Raising a lower bound one three-body moment at a time: one C–C π bond and one C–S σ bond of thioketene with its C1–C2 bond stretched to 1.45 Å

Thioketene (C₂H₂S, SMILES C=C=S, with its heavy atoms numbered from the left), with its C1–C2 bond stretched from 1.29 to 1.45 Å. Bond lengths in Å: C2–S 1.56. We keep 4 electrons in 4 localized RHF/cc-pVDZ orbitals, and freeze the other 26. Filled in the mean field: 1 = σ(C2–S), 2 = π(C1–C2). Empty: 3 = π*(C1–C2), 4 = σ*(C2–S).

Let a_p and b_p remove an up and a down electron from orbital p, and E_pq = a_p†a_q + b_p†b_q. Then H = Σ h_pq E_pq + ½ Σ (pq|rs) (E_pq E_rs − δ_qr E_ps) is defined by these rounded integrals, with h_pq = h_qp and (pq|rs) = (qp|rs) = (rs|pq). Any others are set to zero. That can drop small repulsion integrals. With that and the rounding, this H is only a model of the active space. Energies are in millihartree.
h11 = −2344, h22 = −1505, h33 = −1332, h44 = −1126, h14 = −198, h23 = 220
(11|11) = 709, (11|22) = 343, (11|33) = 410, (11|44) = 578, (22|22) = 441, (22|33) = 430, (22|44) = 308, (33|33) = 455, (33|44) = 372, (44|44) = 535
(12|12) = 18, (13|13) = 27, (14|14) = 119, (23|23) = 127, (24|24) = 9, (34|34) = 24
(11|14) = 69, (11|23) = −125, (22|14) = 70, (22|23) = 10, (33|14) = 80, (33|23) = −25, (44|14) = 37, (44|23) = −107
(12|13) = −20, (12|24) = 11, (12|34) = −19, (13|24) = −14, (13|34) = 22, (14|23) = −40, (24|34) = −13

E₀ is the lowest energy of this finite-basis H for N↑ = 2 up and N↓ = 2 down electrons. Write u_p = a_p†a_p and d_p = b_p†b_p for the occupations. ⟨H⟩ is linear in the moments, the expectation values of normal-ordered products, which make up the reduced density matrices (RDMs). As H is real, we can take the state to be real, so that a product and its adjoint have the same moment. We also average every state over exchanging up and down, so that ⟨d1⟩ = ⟨u1⟩ and so on. Minimizing ⟨H⟩ over all values of the moments that meet a chosen set of necessary conditions is a semidefinite program, and gives a lower bound (the variational 2-RDM method, or bootstrap).

The N-representability conditions that we impose are:
- Sum rules: ⟨(N↑ − 2)X⟩ = ⟨(N↓ − 2)X⟩ = 0, where X is 1, a_p†a_q or b_p†b_q.
- Products of occupations have the moments of some probability distribution over determinants. Any other moment has the box bounds ±0.5.
- The square O†O has ⟨O†O⟩ ≥ 0 for every real combination O of the operators in a chosen basis, so that their moment matrix ⟨A†B⟩ is positive semidefinite. It has a block for each way of changing N↑ and N↓, up to exchanging them: a†a (with b†b and 1), a†b, aa, ba, a†a†, a†b†, a and a†. Complete blocks give the P (pair), Q (hole pair) and G (particle–hole) conditions.

This H is small enough to diagonalize, so we do that first. To make a trial state, we take the main kets of the exact lowest state, and optimize and round their amplitudes. This trial state, which we don't normalize, gives an upper bound. In its kets, pq creates the singlet pair a_p†b_q† + a_q†b_p†, and pp creates a_p†b_p†.
ψ = 50|11 22⟩ − 10|11 33⟩ − 3|22 44⟩ − |12 34⟩ + |33 44⟩
Its energy is U ≈ −5245.963, and its correlation energy, counted from its first ket, is 34. The orbitals hold 1.99, 1.92, 0.08 and 0.01 electrons. By the gap we mean U minus the lower bound, and by a gain or loss a rise or fall of the lower bound.

Let T be a product that moves one or two electrons, and let Π project on a pattern of occupations of some spin orbitals that T leaves alone, its spectators. The Cauchy–Schwarz inequality gives |⟨ΠT⟩| ≤ √(⟨ΠT†T⟩⟨ΠTT†⟩), which is the condition from a 2×2 moment matrix. For T = a1†a2, say, T†T = u2(1 − u1) and TT† = u1(1 − u2). So the right side has the probabilities of the determinants that ΠT acts on and leads to, and our distribution gives both. With one spectator for a T that moves two electrons, or two for a T that moves one, the left sides for all the patterns share a single new three-body moment z: the average of T times the spectators' occupations. Each confines z to an interval, and if the intervals don't meet, the minimizer is ruled out.

We start with these operators in the basis:
Complete blocks: aa, ba
The bound is then −5379.5.

At each step we add one three-body moment with its inequalities. A candidate's conflict is the highest lower end of its intervals minus the lowest upper end, which is never positive in a true state. We work it out for every new moment whose patterns can all occur. Where it is positive, we shortlist the moments with the largest conflicts, the best by a cheap score that uses ψ, and a few at random. We try each candidate by solving again, and keep the best. Those that we show or work through are picked afterwards: the winner, and a random sample of the others. Choices are made before rounding, and ties or very near ties are broken arbitrarily. Gains, losses and computed bounds follow from the rounded gaps, so a very small gain or loss shows as zero. Moments, matrix entries, weights and other diagnostics are each rounded from unrounded values, so they can disagree in the last digits, or show as zero when small. Numbers are computed in floating point unless they are called proved. Proved bounds are rounded outwards, and the windows between them come from the printed numbers, as do percentages. By the minimizer we mean the optimal moments, taken near their analytic centre if they aren't unique.

Step 1. The gap is 133.5. We try 16 candidates, and show 10.
The minimizer's likeliest determinants, leaving out mirror images, have these probabilities (and in ψ): u1u2d1d2 0.84 (0.96), u1u3d1d3 0.058 (0.038), u1u2d1d3 0.044 (0.0000), u3u4d3d4 0.0064 (0.0004), u1u4d2d4 0.0021 (0.0000).
(a) Take T = a2†a3 and z = ⟨d1d4T⟩. The minimizer has ⟨T⟩ = 0.08 (0.00 in ψ; coefficient 880 in ⟨H⟩, counting every term with this moment), ⟨d1T⟩ = 0.30 (0.00 in ψ; coefficient −500 in ⟨H⟩) and ⟨d4T⟩ = 0.00 (0.000 in ψ; coefficient −428 in ⟨H⟩).
For d1 = 1 and d4 = 1, |z| ≤ √(0 × 0.0021) = 0.00.
For d1 = 1 and d4 = 0, |⟨d1T⟩ − z| ≤ √(0.101 × 0.89) = 0.30, so 0.00 ≤ z ≤ 0.60.
For d1 = 0 and d4 = 1, |⟨d4T⟩ − z| ≤ √(0.0064 × 0) = 0.00, so 0.00 ≤ z ≤ 0.00.
For d1 = 0 and d4 = 0, |⟨T⟩ − ⟨d1T⟩ − ⟨d4T⟩ + z| ≤ √(0 × 0) = 0.00, so 0.22 ≤ z ≤ 0.22.
The conflict is 0.22, and adding z gains 70.2.
(b) Take T = a1†b1†b2a2 and z = ⟨u3T⟩. The minimizer has ⟨T⟩ = −0.50 (0.00 in ψ; coefficient 36 in ⟨H⟩).
For u3 = 1, |z| ≤ √(0 × 0.058) = 0.00.
For u3 = 0, |⟨T⟩ − z| ≤ √(0 × 0) = 0.00, so −0.50 ≤ z ≤ −0.50.
The conflict is 0.50, and adding z gains 15.7.
Other candidates:
T | spectators | conflict | gain
a2†a3 | u1, d2 | 0.21 | 64.4
a2†a3 | u4, d1 | 0.22 | 69.5
a2†a3 | u4, d2 | 0.21 | 64.4
a2†a3 | d1, d2 | 0.43 | 68.6
a2†a3 | d1, d3 | 0.22 | 67.5
a2†a3 | d2, d4 | 0.21 | 64.0
a1†b1†b2a2 | u4 | 0.50 | 15.7
a1†b2†b1a2 | u3 | 0.50 | 6.5
We keep T = a2†a3 with spectators d1 and d4.

Step 2. The gap is 63.3. We try 14 candidates, and show 11.
(a) Take T = a1†b1†b4a4 and z = ⟨u2T⟩. The minimizer has ⟨T⟩ = −0.100 (−0.06 in ψ; coefficient 238 in ⟨H⟩).
For u2 = 1, |z| ≤ √(0.00013 × 0.95) = 0.011.
For u2 = 0, |⟨T⟩ − z| ≤ √(0.0089 × 0.044) = 0.020, so −0.120 ≤ z ≤ −0.080.
The conflict is 0.069, and adding z gains 6.1.
(b) Take T = a1†b2†b1a3 and z = ⟨u2T⟩. The minimizer has ⟨T⟩ = 0.20 (0.00 in ψ; coefficient −80 in ⟨H⟩).
For u2 = 1, |z| ≤ √(0 × 0) = 0.00.
For u2 = 0, |⟨T⟩ − z| ≤ √(0.00026 × 0.00028) = 0.00, so 0.20 ≤ z ≤ 0.20.
The conflict is 0.20, and adding z gains 9.3.
Other candidates:
T | spectators | conflict | gain
a1†b1†b2a2 | u3 | 0.50 | 12.7
a1†b1†b2a2 | u4 | 0.50 | 12.7
a1†b1†b3a3 | u2 | 0.080 | 2.1
a1†b1†b4a4 | u3 | 0.069 | 6.1
a1†b2†b1a2 | u3 | 0.50 | 13.4
a1†b2†b1a3 | d3 | 0.20 | 9.3
a1†b2†b3a4 | d1 | 0.091 | 4.2
a1†b2†b3a4 | d4 | 0.091 | 4.2
a1†b3†b2a4 | u3 | 0.00044 | 0.0
We keep T = a1†b2†b1a2 with spectator u3.

Step 3. The gap is 49.9. We try 14 candidates, and show 7.
The off-diagonal moments that lower the minimizer's energy most, relative to ψ, are ⟨a2†a3⟩ = −0.04 (0.00 in ψ; coefficient 880 in ⟨H⟩), ⟨a1†b1†b2a2⟩ = −0.5 (0.00 in ψ; coefficient 36 in ⟨H⟩), ⟨a1†b2†b1a3⟩ = 0.21 (0.00 in ψ; coefficient −80 in ⟨H⟩) and ⟨a1†b2†b3a4⟩ = 0.09 (0.02 in ψ; coefficient −160 in ⟨H⟩).
(a) Take T = a1†b1†b2a2 and z = ⟨u3T⟩. The minimizer has ⟨T⟩ = −0.50 (0.00 in ψ; coefficient 36 in ⟨H⟩).
For u3 = 1, |z| ≤ √(0 × 0.043) = 0.00.
For u3 = 0, |⟨T⟩ − z| ≤ √(0.000019 × 0) = 0.00, so −0.50 ≤ z ≤ −0.50.
The conflict is 0.50, and adding z gains 11.9.
(b) Take T = a2†b4†b3a4 and z = ⟨u3T⟩. The minimizer has ⟨T⟩ = −0.00172 (0.0000 in ψ; coefficient −52 in ⟨H⟩).
For u3 = 1, |z| ≤ √(0 × 0) = 0.00000.
For u3 = 0, |⟨T⟩ − z| ≤ √(0 × 0) = 0.00000, so −0.00172 ≤ z ≤ −0.00172.
The conflict is 0.00172, and adding z gains 0.1.
Other candidates:
T | spectators | conflict | gain
a1†b2†b1a3 | u2 | 0.21 | 10.9
a1†b2†b1a3 | d3 | 0.21 | 10.9
a1†b2†b1a3 | d4 | 0.21 | 10.9
a1†b2†b3a4 | u2 | 0.083 | 3.6
a1†b2†b3a4 | d4 | 0.093 | 4.9
We keep T = a1†b1†b2a2 with spectator u3.

Step 4. The gap is 38.0. We try 15 candidates, and show 7.
The minimizer's likeliest determinants, leaving out mirror images, have these probabilities (and in ψ): u1u2d1d2 0.93 (0.96), u1u3d1d3 0.050 (0.038), u3u4d3d4 0.010 (0.0004), u1u2d1d3 0.0032 (0.0000), u1u4d2d4 0.0004 (0.0000), u1u4d3d4 0.0003 (0.0000).
(a) Take T = a1†b2†b1a3 and z = ⟨u2T⟩. The minimizer has ⟨T⟩ = 0.22 (0.00 in ψ; coefficient −80 in ⟨H⟩).
For u2 = 1, |z| ≤ √(0 × 0) = 0.00.
For u2 = 0, |⟨T⟩ − z| ≤ √(0.00029 × 0.00038) = 0.00, so 0.22 ≤ z ≤ 0.22.
The conflict is 0.22, and adding z gains 11.3.
(b) Take T = a1†b2†b3a4 and z = ⟨u3T⟩. The minimizer has ⟨T⟩ = 0.094 (0.02 in ψ; coefficient −160 in ⟨H⟩).
For u3 = 1, |z| ≤ √(0.010 × 0.0032) = 0.006.
For u3 = 0, |⟨T⟩ − z| ≤ √(0 × 0.93) = 0.000, so 0.094 ≤ z ≤ 0.094.
The conflict is 0.088, and adding z gains 3.8.
Other candidates:
T | spectators | conflict | gain
a1†a4 | d2, d4 | 0.0083 | 0.0
a1†a2†a4a3 | d2 | 0.092 | 4.7
a1†b1†b4a4 | u3 | 0.082 | 7.2
a1†b2†b1a3 | d3 | 0.22 | 11.3
a1†b4†b3a3 | d2 | 0.0062 | 0.4
We keep T = a1†b2†b1a3 with spectator u2.

Step 5. The gap is 26.65. We try 15 candidates, and show 8.
Off the diagonal, the energy is lowered most by ⟨a2†a3⟩ = −0.019 (0.000 in ψ; coefficient 880 in ⟨H⟩), ⟨a1†b2†b3a4⟩ = 0.10 (0.02 in ψ; coefficient −160 in ⟨H⟩), ⟨a1†b1†b4a4⟩ = −0.12 (−0.06 in ψ; coefficient 238 in ⟨H⟩) and ⟨a1†a2†a4a3⟩ = −0.11 (0.00 in ψ; coefficient 104 in ⟨H⟩).
(a) Take T = a1†a2†a4a3 and z = ⟨d1T⟩. The minimizer has ⟨T⟩ = −0.106 (0.00 in ψ; coefficient 104 in ⟨H⟩).
For d1 = 1, |z| ≤ √(0.00015 × 0.95) = 0.012.
For d1 = 0, |⟨T⟩ − z| ≤ √(0.012 × 0) = 0.000, so −0.106 ≤ z ≤ −0.106.
The conflict is 0.094, and adding z gains 4.44.
(b) Take T = a1†a2†a4a3 and z = ⟨d3T⟩. The minimizer has ⟨T⟩ = −0.106 (0.00 in ψ; coefficient 104 in ⟨H⟩).
For d3 = 1, |z| ≤ √(0.012 × 0.0022) = 0.005.
For d3 = 0, |⟨T⟩ − z| ≤ √(0.00015 × 0.95) = 0.012, so −0.118 ≤ z ≤ −0.094.
The conflict is 0.089, and adding z gains 3.52.
Other candidates:
T | spectators | conflict | gain
a1†a2†a4a3 | d2 | 0.10 | 4.78
a1†a2†a4a3 | d4 | 0.11 | 6.45
a1†b1†b3a2 | d4 | 0.040 | 1.34
a1†b1†b3a3 | u2 | 0.032 | 0.33
a1†b1†b4a4 | u2 | 0.082 | 7.54
a3†b3†b4a4 | u2 | 0.00047 | 0.00
We keep T = a1†b1†b4a4 with spectator u2.

Step 6. The gap is 19.11. We try 15 candidates, and show 7.
(a) Take T = a1†a2†a4a3 and z = ⟨d1T⟩. The minimizer has ⟨T⟩ = −0.071 (0.00 in ψ; coefficient 104 in ⟨H⟩).
For d1 = 1, |z| ≤ √(0.00068 × 0.94) = 0.025.
For d1 = 0, |⟨T⟩ − z| ≤ √(0.0047 × 0) = 0.000, so −0.071 ≤ z ≤ −0.071.
The conflict is 0.046, and adding z gains 1.79.
(b) Take T = a1†b2†b3a4 and z = ⟨u2T⟩. The minimizer has ⟨T⟩ = 0.068 (0.02 in ψ; coefficient −160 in ⟨H⟩).
For u2 = 1, |z| ≤ √(0 × 0.94) = 0.000.
For u2 = 0, |⟨T⟩ − z| ≤ √(0.0054 × 0.0026) = 0.004, so 0.064 ≤ z ≤ 0.072.
The conflict is 0.064, and adding z gains 0.19.
Other candidates:
T | spectators | conflict | gain
a1†b2†b3a4 | d1 | 0.042 | 1.12
a1†b2†b3a4 | d4 | 0.042 | 1.12
a1†b2†b4a2 | u3 | 0.058 | 1.60
a1†b2†b4a2 | d1 | 0.058 | 1.60
a1†b3†b4a2 | u4 | 0.0043 | 0.08
We keep T = a1†a2†a4a3 with spectator d1.

Step 7. The gap is 17.32. We try 15 candidates, and show 9.
The minimizer's likeliest determinants, leaving out mirror images, have these probabilities (and in ψ): u1u2d1d2 0.94 (0.96), u1u3d1d3 0.039 (0.038), u2u4d2d4 0.0045 (0.0034), u1u3d3d4 0.0043 (0.0000), u1u2d1d3 0.0025 (0.0000), u3u4d3d4 0.0008 (0.0004).
(a) Take T = a1†b1†b3a2 and z = ⟨d2T⟩. The minimizer has ⟨T⟩ = 0.043 (0.00 in ψ; coefficient −80 in ⟨H⟩).
For d2 = 1, |z| ≤ √(0.000010 × 0.0025) = 0.000.
For d2 = 0, |⟨T⟩ − z| ≤ √(0 × 0.0000028) = 0.000, so 0.043 ≤ z ≤ 0.043.
The conflict is 0.043, and adding z gains 1.48.
(b) Take T = a1†b2†b4a2 and z = ⟨u3T⟩. The minimizer has ⟨T⟩ = −0.059 (0.00 in ψ; coefficient 44 in ⟨H⟩).
For u3 = 1, |z| ≤ √(0.0000086 × 0.0025) = 0.000.
For u3 = 0, |⟨T⟩ − z| ≤ √(0 × 0.0000090) = 0.000, so −0.059 ≤ z ≤ −0.059.
The conflict is 0.059, and adding z gains 1.61.
Other candidates:
T | spectators | conflict | gain
a1†a2†a4a3 | d2 | 0.060 | 0.60
a1†b1†b3a2 | u3 | 0.043 | 1.48
a1†b1†b3a2 | d4 | 0.043 | 1.48
a1†b2†b4a2 | d1 | 0.059 | 1.61
a1†b2†b4a2 | d3 | 0.059 | 1.61
a2†b2†b3a3 | u1 | 0.0039 | 0.07
a2†b3†b4a4 | d1 | 0.0027 | 0.66
We keep T = a1†b2†b4a2 with spectator u3.

Step 8. The gap is 15.71. We try 14 candidates, and show 7.
(a) Take T = a1†b1†b3a2 and z = ⟨u3T⟩. The minimizer has ⟨T⟩ = 0.043 (0.00 in ψ; coefficient −80 in ⟨H⟩).
For u3 = 1, |z| ≤ √(0.000010 × 0.0017) = 0.000.
For u3 = 0, |⟨T⟩ − z| ≤ √(0.00081 × 0.00000024) = 0.000, so 0.043 ≤ z ≤ 0.043.
The conflict is 0.043, and adding z gains 1.52.
(b) Take T = a1†b2†b3a4 and z = ⟨u2T⟩. The minimizer has ⟨T⟩ = 0.067 (0.02 in ψ; coefficient −160 in ⟨H⟩).
For u2 = 1, |z| ≤ √(0.00081 × 0.94) = 0.028.
For u2 = 0, |⟨T⟩ − z| ≤ √(0.0044 × 0.0017) = 0.003, so 0.064 ≤ z ≤ 0.070.
The conflict is 0.036, and adding z gains 1.64.
Other candidates:
T | spectators | conflict | gain
a1†a4 | d2, d4 | 0.026 | 0.12
a1†b1†b3a2 | u4 | 0.043 | 1.52
a1†b2†b3a4 | d4 | 0.0027 | 0.03
a1†b3†b1a3 | u2 | 0.046 | 1.21
a1†b3†b1a3 | u4 | 0.046 | 1.21
We keep T = a1†b2†b3a4 with spectator u2.

Step 9. The gap is 14.07. We try 13 candidates, and show 9.
Take T = a1†b1†b3a2 and z = ⟨d2T⟩. The minimizer has ⟨T⟩ = 0.048 (0.00 in ψ; coefficient −80 in ⟨H⟩).
For d2 = 1, |z| ≤ √(0.000010 × 0.00080) = 0.000.
For d2 = 0, |⟨T⟩ − z| ≤ √(0.0023 × 0.00000030) = 0.000, so 0.048 ≤ z ≤ 0.048.
The conflict is 0.048, and adding z gains 1.91.
Other candidates:
T | spectators | conflict | gain
a1†a4 | u2, d2 | 0.021 | 0.10
a1†a4 | u3, d2 | 0.021 | 0.10
a1†a4 | u3, d4 | 0.0032 | 0.01
a1†a4 | d1, d4 | 0.013 | 0.10
a1†a4 | d2, d3 | 0.013 | 0.10
a1†b1†b3a2 | u3 | 0.048 | 1.91
a1†b1†b3a2 | d4 | 0.048 | 1.91
a1†b3†b1a3 | u4 | 0.049 | 1.24
We keep T = a1†b1†b3a2 with spectator d2.

Step 10. The gap is 12.16. We try 18 candidates, and show 7.
The minimizer's likeliest determinants, leaving out mirror images, have these probabilities (and in ψ): u1u2d1d2 0.94 (0.96), u1u3d1d3 0.048 (0.038), u2u4d2d4 0.0020 (0.0034), u2u4d3d4 0.0019 (0.0000), u1u3d3d4 0.0016 (0.0000).
(a) Take T = a1†b1†b3a3 and z = ⟨u2T⟩. The minimizer has ⟨T⟩ = −0.044 (0.00 in ψ; coefficient 54 in ⟨H⟩).
For u2 = 1, |z| ≤ √(0.0000064 × 0.94) = 0.002.
For u2 = 0, |⟨T⟩ − z| ≤ √(0 × 0.0000019) = 0.000, so −0.044 ≤ z ≤ −0.044.
The conflict is 0.042, and adding z gains 0.65.
(b) Take T = a1†b3†b1a3 and z = ⟨u2T⟩. The minimizer has ⟨T⟩ = −0.049 (0.00 in ψ; coefficient 54 in ⟨H⟩).
For u2 = 1, |z| ≤ √(0.0000037 × 0.000010) = 0.000.
For u2 = 0, |⟨T⟩ − z| ≤ √(0.000010 × 0.0000036) = 0.000, so −0.049 ≤ z ≤ −0.049.
The conflict is 0.049, and adding z gains 1.24.
Other candidates:
T | spectators | conflict | gain
a1†a4 | d1, d2 | 0.021 | 0.08
a2†a3 | u4, d3 | 0.029 | 0.20
a2†a3 | d1, d2 | 0.030 | 0.17
a2†a3 | d1, d3 | 0.030 | 0.17
a2†a3 | d3, d4 | 0.030 | 0.17
We keep T = a1†b3†b1a3 with spectator u2.

Step 11. The gap is 10.92. We try 19 candidates, and show 7.
Take T = a1†b2†b4a3 and z = ⟨u2T⟩. The minimizer has ⟨T⟩ = 0.038 (0.020 in ψ; coefficient −56 in ⟨H⟩).
For u2 = 1, |z| ≤ √(0.0000045 × 0.95) = 0.002.
For u2 = 0, |⟨T⟩ − z| ≤ √(0 × 0.0000072) = 0.000, so 0.038 ≤ z ≤ 0.038.
The conflict is 0.036, and adding z gains 0.92.
Other candidates:
T | spectators | conflict | gain
a1†a4 | u2, d2 | 0.014 | 0.08
a2†a3 | u4, d2 | 0.028 | 0.20
a2†a3 | u4, d3 | 0.027 | 0.20
a1†b1†b3a3 | u2 | 0.040 | 0.58
a1†b1†b3a3 | u4 | 0.040 | 0.58
a1†b2†b4a3 | u4 | 0.036 | 0.92
We keep T = a1†b2†b4a3 with spectator u2.

Step 12. The gap is 10.00. We try 19 candidates, and show 9.
(a) Take T = a1†a4 and z = ⟨u2d2T⟩. The minimizer has ⟨T⟩ = −0.0129 (0.000 in ψ; coefficient −792 in ⟨H⟩), ⟨u2T⟩ = −0.0027 (0.0000 in ψ; coefficient 236 in ⟨H⟩) and ⟨d2T⟩ = −0.0174 (0.000 in ψ; coefficient 280 in ⟨H⟩).
For u2 = 1 and d2 = 1, |z| ≤ √(0.002401 × 0.946) = 0.0477.
For u2 = 1 and d2 = 0, |⟨u2T⟩ − z| ≤ √(0.0020 × 0.000077) = 0.0004, so −0.0031 ≤ z ≤ −0.0023.
For u2 = 0 and d2 = 1, |⟨d2T⟩ − z| ≤ √(0.0020 × 0.00010) = 0.0004, so −0.0178 ≤ z ≤ −0.0170.
For u2 = 0 and d2 = 0, |⟨T⟩ − ⟨u2T⟩ − ⟨d2T⟩ + z| ≤ √(0.00103 × 0.0460) = 0.0069, so −0.0141 ≤ z ≤ −0.0003.
The conflict is 0.0139, and adding z gains 0.08.
(b) Take T = a2†a3 and z = ⟨u1d2T⟩. The minimizer has ⟨T⟩ = −0.029 (0.000 in ψ; coefficient 880 in ⟨H⟩), ⟨u1T⟩ = −0.026 (0.000 in ψ; coefficient −420 in ⟨H⟩) and ⟨d2T⟩ = −0.037 (0.00 in ψ; coefficient 40 in ⟨H⟩).
For u1 = 1 and d2 = 1, |z| ≤ √(0.00010 × 0.95) = 0.010.
For u1 = 1 and d2 = 0, |⟨u1T⟩ − z| ≤ √(0.046 × 0.000077) = 0.002, so −0.028 ≤ z ≤ −0.024.
For u1 = 0 and d2 = 1, |⟨d2T⟩ − z| ≤ √(0.0020 × 0.0024) = 0.002, so −0.039 ≤ z ≤ −0.035.
For u1 = 0 and d2 = 0, |⟨T⟩ − ⟨u1T⟩ − ⟨d2T⟩ + z| ≤ √(0.0010 × 0.0020) = 0.001, so −0.035 ≤ z ≤ −0.033.
The conflict is 0.025, and adding z gains 0.17.
Other candidates:
T | spectators | conflict | gain
a2†a3 | u1, d3 | 0.025 | 0.17
a2†a3 | d1, d2 | 0.026 | 0.16
a1†b1†b3a3 | u2 | 0.040 | 0.59
a1†b1†b3a3 | u4 | 0.040 | 0.59
a1†b4†b2a2 | u3 | 0.032 | 0.53
a1†b4†b2a2 | u4 | 0.032 | 0.53
a1†b4†b3a2 | d1 | 0.0014 | 0.07
We keep T = a1†b1†b3a3 with spectator u2.

Step 13. The gap is 9.41. We try 19 candidates, and show 10.
The minimizer's likeliest determinants, leaving out mirror images, have these probabilities (and in ψ): u1u2d1d2 0.95 (0.96), u1u3d1d3 0.043 (0.038), u2u4d2d4 0.0024 (0.0034), u2u4d3d4 0.0019 (0.0000), u1u3d3d4 0.0010 (0.0000).
(a) Take T = a2†a3 and z = ⟨u4d2T⟩. The minimizer has ⟨T⟩ = −0.029 (0.000 in ψ; coefficient 880 in ⟨H⟩), ⟨d2T⟩ = −0.037 (0.00 in ψ; coefficient 40 in ⟨H⟩) and ⟨u4T⟩ = −0.003 (0.0000 in ψ; coefficient −376 in ⟨H⟩).
For u4 = 1 and d2 = 1, |z| ≤ √(0.0021 × 0.0024) = 0.002.
For u4 = 1 and d2 = 0, |⟨u4T⟩ − z| ≤ √(0.0010 × 0.0020) = 0.001, so −0.004 ≤ z ≤ −0.002.
For u4 = 0 and d2 = 1, |⟨d2T⟩ − z| ≤ √(0.00011 × 0.95) = 0.010, so −0.047 ≤ z ≤ −0.027.
For u4 = 0 and d2 = 0, |⟨T⟩ − ⟨d2T⟩ − ⟨u4T⟩ + z| ≤ √(0.044 × 0.00011) = 0.002, so −0.013 ≤ z ≤ −0.009.
The conflict is 0.025, and adding z gains 0.16.
(b) Take T = a1†b4†b2a2 and z = ⟨d1T⟩. The minimizer has ⟨T⟩ = −0.031 (0.000 in ψ; coefficient 44 in ⟨H⟩).
For d1 = 1, |z| ≤ √(0.000010 × 0.0000051) = 0.000.
For d1 = 0, |⟨T⟩ − z| ≤ √(0.00019 × 0.0010) = 0.000, so −0.031 ≤ z ≤ −0.031.
The conflict is 0.031, and adding z gains 0.51.
Other candidates:
T | spectators | conflict | gain
a1†a4 | u3, d2 | 0.013 | 0.07
a1†a4 | d2, d4 | 0.0054 | 0.00
a2†a3 | u1, d2 | 0.024 | 0.16
a2†a3 | u1, d3 | 0.024 | 0.16
a2†a3 | d1, d2 | 0.025 | 0.15
a2†a3 | d2, d4 | 0.021 | 0.14
a2†a3 | d3, d4 | 0.025 | 0.14
a1†b4†b2a2 | d3 | 0.031 | 0.51
We keep T = a1†b4†b2a2 with spectator d1.

With 13 three-body moments, the bound is −5254.86 and the gap is 8.90. We stop here to keep the program small. This is what each of the earlier moments is now worth:
T | spectators | gain when added | loss if removed now
a2†a3 | d1, d4 | 70.2 | 90.7
a1†b2†b1a2 | u3 | 13.4 | 17.45
a1†b1†b2a2 | u3 | 11.9 | 10.58
a1†b2†b1a3 | u2 | 11.3 | 14.13
a1†b1†b4a4 | u2 | 7.54 | 3.92
a1†a2†a4a3 | d1 | 1.79 | 3.62
a1†b2†b4a2 | u3 | 1.61 | 1.37
a1†b2†b3a4 | u2 | 1.64 | 3.10
a1†b1†b3a2 | d2 | 1.91 | 2.19
a1†b3†b1a3 | u2 | 1.24 | 0.93
a1†b2†b4a3 | u2 | 0.92 | 0.91
a1†b1†b3a3 | u2 | 0.59 | 0.57
Adding all the 227 other such moments whose patterns can all occur would leave a gap of 6.54.
For comparison, complete P, Q and G conditions with our distribution over determinants but none of these inequalities would leave a gap of 2.292. Adding the T1 and T2 conditions as well, ⟨O†O + OO†⟩ ≥ 0 for every cubic O, would leave 1.030.

The sum-of-squares certificate for the conditions that we chose, rounded to rational numbers and verified in exact arithmetic, proves E₀ ≥ −5254.87.

With the trial state, we have proved −5254.87 ≤ E₀ ≤ −5245.96, a window of 8.91, or 26% of ψ's correlation energy. Our earlier diagonalization gave E₀ ≈ −5246.99, so the lower bound is off by 7.88 and the upper by 1.03.